A donor in a prolate valley

The masses along x, y and z are 1, 1 and 2. In effective atomic units H = ½p_x² + ½p_y² + 0.25p_z² − 1/r. Enclose E, the third level with L_z = m = 2 and even parity under z → −z, in the 3D continuum.

Bounds are rounded outwards (lower ones down, upper ones up). Gaps and percentages come from the printed numbers.

Lowering every inverse mass to 0.5 leaves a Coulomb level with n = 5, so E ≥ −1/(2·0.5·5²) ≥ −0.04000.

To prove E ≥ ε, show that H − ε has at most two negative eigenvalues. For a share t of the kinetic energy, write H − ε = [t(p² + λ²)/2 − 1/r] + W. The bracket is diagonal in the Sturmians, which are Coulomb functions with the common exponent λ and ⟨1/r⟩ = 1. Its entries are tλn − 1, with n = radial nodes + ℓ + 1, so only the first few are negative. W is a sum of squares ‖Xψ‖². Projecting each Xψ on a few Sturmians can only lower it, and leaves a finite matrix (Bazley–Fox).

Take t = 0.5, λ = 0.33 and ε = −0.02723, so that W = 0.25(p_x² + p_y²) + 0.000005. Drop the last term, which is positive. Let c₁ to c₉ be ψ's coefficients on (nℓ) = 3d, 4d, 5d, 5g, 6d, 6g, 7d, 7g, 7i. The bracket is nonnegative on all others, and on these it gives
  −0.505c₁² − 0.34c₂² − 0.175c₃² − 0.175c₄² − 0.01c₅² − 0.01c₆² + 0.155c₇² + 0.155c₈² + 0.155c₉².
Projected on n ≤ 6, the term in p_x² + p_y² adds
  0.2112(c₁ + (31√6/192)c₂ − 0.03410c₃ + 0.2461c₄ − (√14/56)c₅ + (5√70/448)c₆ − (√14/112)c₇ + 0.03650c₈)²
  + 0.2398(c₂ + 0.4656c₃ − (√42/434)c₄ − (8√21/217)c₅ + 0.2361c₆ − (4√21/217)c₇ + 0.09229c₈)²
  + 0.2464(c₃ − (√3/54)c₄ + (5√6/36)c₅ − (√30/324)c₆ − (2√6/27)c₇ + 0.1982c₈)²
  + 0.2215(c₄ + (6√10/145)c₆ − 0.07904c₈ + 0.4429c₉)²
  + 0.1768(c₅ − (√5/45)c₆ + (2/3)c₇ − (√110/90)c₈)²
  + 0.1062(c₆ + (√22/11)c₈ − 0.1209c₉)²
  + 0.08250(c₇)²
  + 0.08250(c₈)²
  + 0.08250(c₉)².
The sum has the diagonal −0.294, −0.0672, 0.124, 0.0596, 0.203, 0.116, 0.326, 0.273, 0.283. Eliminating c₉ down to c₁ gives the pivots 0.283, 0.272, 0.324, 0.107, 0.165, 0.013, 0.048, −0.352, −0.487. With only two negative pivots, E ≥ −0.02723.

Now every square is projected on n ≤ N + 1 and ℓ ≤ max ℓ + 1. The upper bound is Rayleigh–Ritz's on n ≤ N, with its own λ, and both are checked in interval arithmetic.
N | max ℓ | functions | λ | t | lower | upper | gap/binding | seconds, given λ
5 | 4 | 4 | 0.3 | 0.5 | −0.0271 | −0.02475 | 0.091 | 0.03
7 | 6 | 9 | 0.3 | 0.49 | −0.025746 | −0.025625 | 0.0047 | 0.02
9 | 8 | 16 | 0.3 | 0.49 | −0.0256989 | −0.0256919 | 2.7e-4 | 0.02
12 | 11 | 30 | 0.4 | 0.32 | −0.02569513 | −0.02569487 | 1.0e-5 | 0.02
16 | 12 | 54 | 0.4 | 0.32 | −0.0256950181 | −0.0256950093 | 3.4e-7 | 0.03
The binding energy obeys 0.0256950093 ≤ −E ≤ 0.0256950181, and relative gaps use its lower end. The earlier lower bounds fall short of the best upper one by 56% (heaviest mass) and 6.0% (the worked projection).

At N = 9 and ε = −0.0256989, W = 0.255(p_x² + p_y²) + 0.005p_z² + 0.0036489. Without the term in p_x² + p_y², the bound is −0.041; without p_z², the bound is −0.02587.

Keeping only the lowest angular momenta, at N = 9 and the same λ, with t searched afresh:
max ℓ | its weight in ψ at N = 16 (uncertified) | lower | upper
2 | 0.0119 | −0.047 | −0.0215
4 | 0.9279 | −0.0270 | −0.02479
6 | 0.0581 | −0.025727 | −0.025641

The best Ritz function's moments (uncertified) are ⟨1/r⟩ ≈ 0.0514, ⟨x² + y²⟩ ≈ 370, ⟨z²⟩ ≈ 143, ⟨p_x² + p_y²⟩ ≈ 0.0353 and ⟨p_z²⟩ ≈ 0.0322.

Other levels, bounded the same way:
sector | level | lower | upper | level − E ≥ | ≤
m = 0, even in z | 1 | −0.620761 | −0.620710 | −0.595066 | −0.595014
m = 0, odd in z | 1 | −0.185558 | −0.185557 | −0.159863 | −0.159861
m = 1, even in z | 1 | −0.141712 | −0.141700 | −0.116017 | −0.116004
m = 2, even in z | 1 | −0.060670 | −0.060668 | −0.034975 | −0.034972

Varying the mass along z:
mass along z | binding at least | at most
0.6 | 0.018607 | 0.018608
1.4 | 0.022765 | 0.022767
2 | 0.025695 | 0.025696
2.8 | 0.028300 | 0.028301